Excited levels of the Cornell potential for strangeonium, bounded by tangent power laws

In the continuum in three dimensions, H = −2∇² + V(r), in GeV and GeV⁻¹, for two quarks of mass 0.5, with V(r) = −0.4/r + 0.2r. A level (n,ℓ) has n radial nodes and angular momentum ℓ. Bound (0,5), (1,4), (3,1), (0,6), (1,5), (0,8), (6,0), (0,12) and (0,20), with errors relative to each level's kinetic energy.

Bounds are rounded outwards (lower ones down, upper ones up). Errors and gaps come from the printed numbers.

Here V′ = 0.4/r² + 0.2 is positive, and V″ = −0.8/r³. If V is a convex function of h(r), each tangent c + a h lies below V and bounds every level from below, by min–max. Concavity gives upper bounds. Any contact radius t is valid. The tables round the best t, and give the tangent's a and c, the level in the potential a h, and the bound that results. Errors are measured from the middle of the node count's intervals, in the last table.

For h = −1/r, rV″ + 2V′ = 0.4 is positive, so V is convex in h. Then a = 0.4 + 0.2t² and c = 0.4t. The Coulomb levels give E ≥ c − 0.125a²/N², with N = n + ℓ + 1. This is best where t³V′ = 0.4t + 0.2t³ equals 4N².
level | N | t | a | c | level of a h | lower | error
(0,5) | 6 | 8.9 | 16.242 | 3.5600 | −0.9160 | 2.644 | 11%
(1,4) | 6 | 8.9 | 16.24 | 3.560 | −0.916 | 2.64 | 32%
(3,1) | 5 | 7.9 | 12.882 | 3.160 | −0.830 | 2.33 | 74%
(0,6) | 7 | 9.9 | 20.002 | 3.960 | −1.021 | 2.93 | 11%
(1,5) | 7 | 9.9 | 20.002 | 3.960 | −1.021 | 2.93 | 29%
(0,8) | 9 | 11.7 | 27.778 | 4.6800 | −1.1908 | 3.489 | 7.8%
(6,0) | 7 | 9.9 | 20.002 | 3.960 | −1.021 | 2.93 | 92%
(0,12) | 13 | 15 | 45.400 | 6.0000 | −1.5245 | 4.475 | 5.5%
(0,20) | 21 | 21 | 88.600 | 8.40000 | −2.22505 | 6.174 | 3.7%

For h = r², rV″ − V′ = −1.2/r² − 0.2 is negative, so V is concave in h. Then a = 0.2/t³ + 0.1/t and c = 0.1t − 0.6/t. The oscillator gives E ≤ c + M√(2a), with M = 4n + 2ℓ + 3. This is best where t³V′ = 0.4t + 0.2t³ equals M².
level | M | t | a | c | level of a h | upper | error
(0,5) | 13 | 9.4 | 0.010879 | 0.8762 | 1.9176 | 2.794 | 4.4%
(1,4) | 15 | 10.3 | 0.009892 | 0.972 | 2.110 | 3.09 | 12%
(3,1) | 17 | 11.2 | 0.009071 | 1.066 | 2.290 | 3.36 | 21%
(0,6) | 15 | 10.3 | 0.0098918 | 0.9717 | 2.1098 | 3.082 | 3.8%
(1,5) | 17 | 11.2 | 0.009071 | 1.066 | 2.290 | 3.36 | 10%
(0,8) | 19 | 12.1 | 0.0083774 | 1.1604 | 2.4594 | 3.620 | 2.9%
(6,0) | 27 | 15.3 | 0.006592 | 1.491 | 3.100 | 4.60 | 23%
(0,12) | 27 | 15.3 | 0.0065918 | 1.4908 | 3.1001 | 4.591 | 2.0%
(0,20) | 43 | 21 | 0.0047835 | 2.0714 | 4.2059 | 6.278 | 1.3%

For h = r, V″ = −0.8/r³ is negative, so V is concave in h. Then a = 0.4/t² + 0.2 and c = −0.8/t. By scaling, E ≤ c + 2ε(0.5a)^(2/3), where ε is a node-count bound for −∇² + r.
level | ε | t | a | c | level of a h | upper | error
(0,5) | 6.4931 | 9.3 | 0.204625 | −0.08602 | 2.84076 | 2.7548 | 0.23%
(1,4) | 6.9993 | 10 | 0.204000 | −0.08000 | 3.05599 | 2.9760 | 0.61%
(3,1) | 7.4057 | 10.6 | 0.20356 | −0.0755 | 3.2288 | 3.154 | 2.0%
(0,6) | 7.156 | 10.2 | 0.203845 | −0.07843 | 3.12282 | 3.0444 | 0.16%
(1,5) | 7.637 | 10.9 | 0.203367 | −0.07339 | 3.32751 | 3.2542 | 0.44%
(0,8) | 8.3982 | 12 | 0.2027778 | −0.06667 | 3.65210 | 3.5855 | 0.095%
(6,0) | 10.041 | 14.4 | 0.20193 | −0.0556 | 4.3543 | 4.299 | 2.0%
(0,12) | 10.645 | 15.2 | 0.2017313 | −0.052632 | 4.613224 | 4.56060 | 0.053%
(0,20) | 14.553 | 21 | 0.2009070 | −0.038095 | 6.289642 | 6.25155 | 0.031%

A validated node count gives the true levels. They are shown with the gap between the best bounds above, the uncertified kinetic energy and mean radius, and the local power 1 + rV″/V′ there:
level | E between | envelope gap | ⟨T⟩ | ⟨r⟩ | power
(0,5) | 2.75259 and 2.75260 | 12% | 0.948 | 9.25 | 0.95
(1,4) | 2.96977 and 2.96978 | 33% | 1.02 | 9.98 | 0.96
(3,1) | 3.1323 and 3.1324 | 76% | 1.08 | 10.5 | 0.96
(0,6) | 3.04271 and 3.04272 | 11% | 1.04 | 10.2 | 0.96
(1,5) | 3.24929 and 3.24930 | 29% | 1.11 | 10.9 | 0.97
(0,8) | 3.58434 and 3.58435 | 7.9% | 1.22 | 12.0 | 0.97
(6,0) | 4.2693 and 4.2694 | 94% | 1.46 | 14.3 | 0.98
(0,12) | 4.559790 and 4.559791 | 5.6% | 1.54 | 15.2 | 0.98
(0,20) | 6.250896 and 6.250897 | 3.7% | 2.10 | 20.9 | 0.99

Of the eight steps between these levels in order of energy, the envelopes prove (1,5) < (0,8), (6,0) < (0,12) and (0,12) < (0,20). Convexity in −1/r itself (Baumgartner–Grosse–Martin) puts (1,4) above (0,5) and (1,5) above (0,6), in fact by 0.22 and 0.21. Concavity in r² puts (1,4) below (0,6), in fact by 0.073.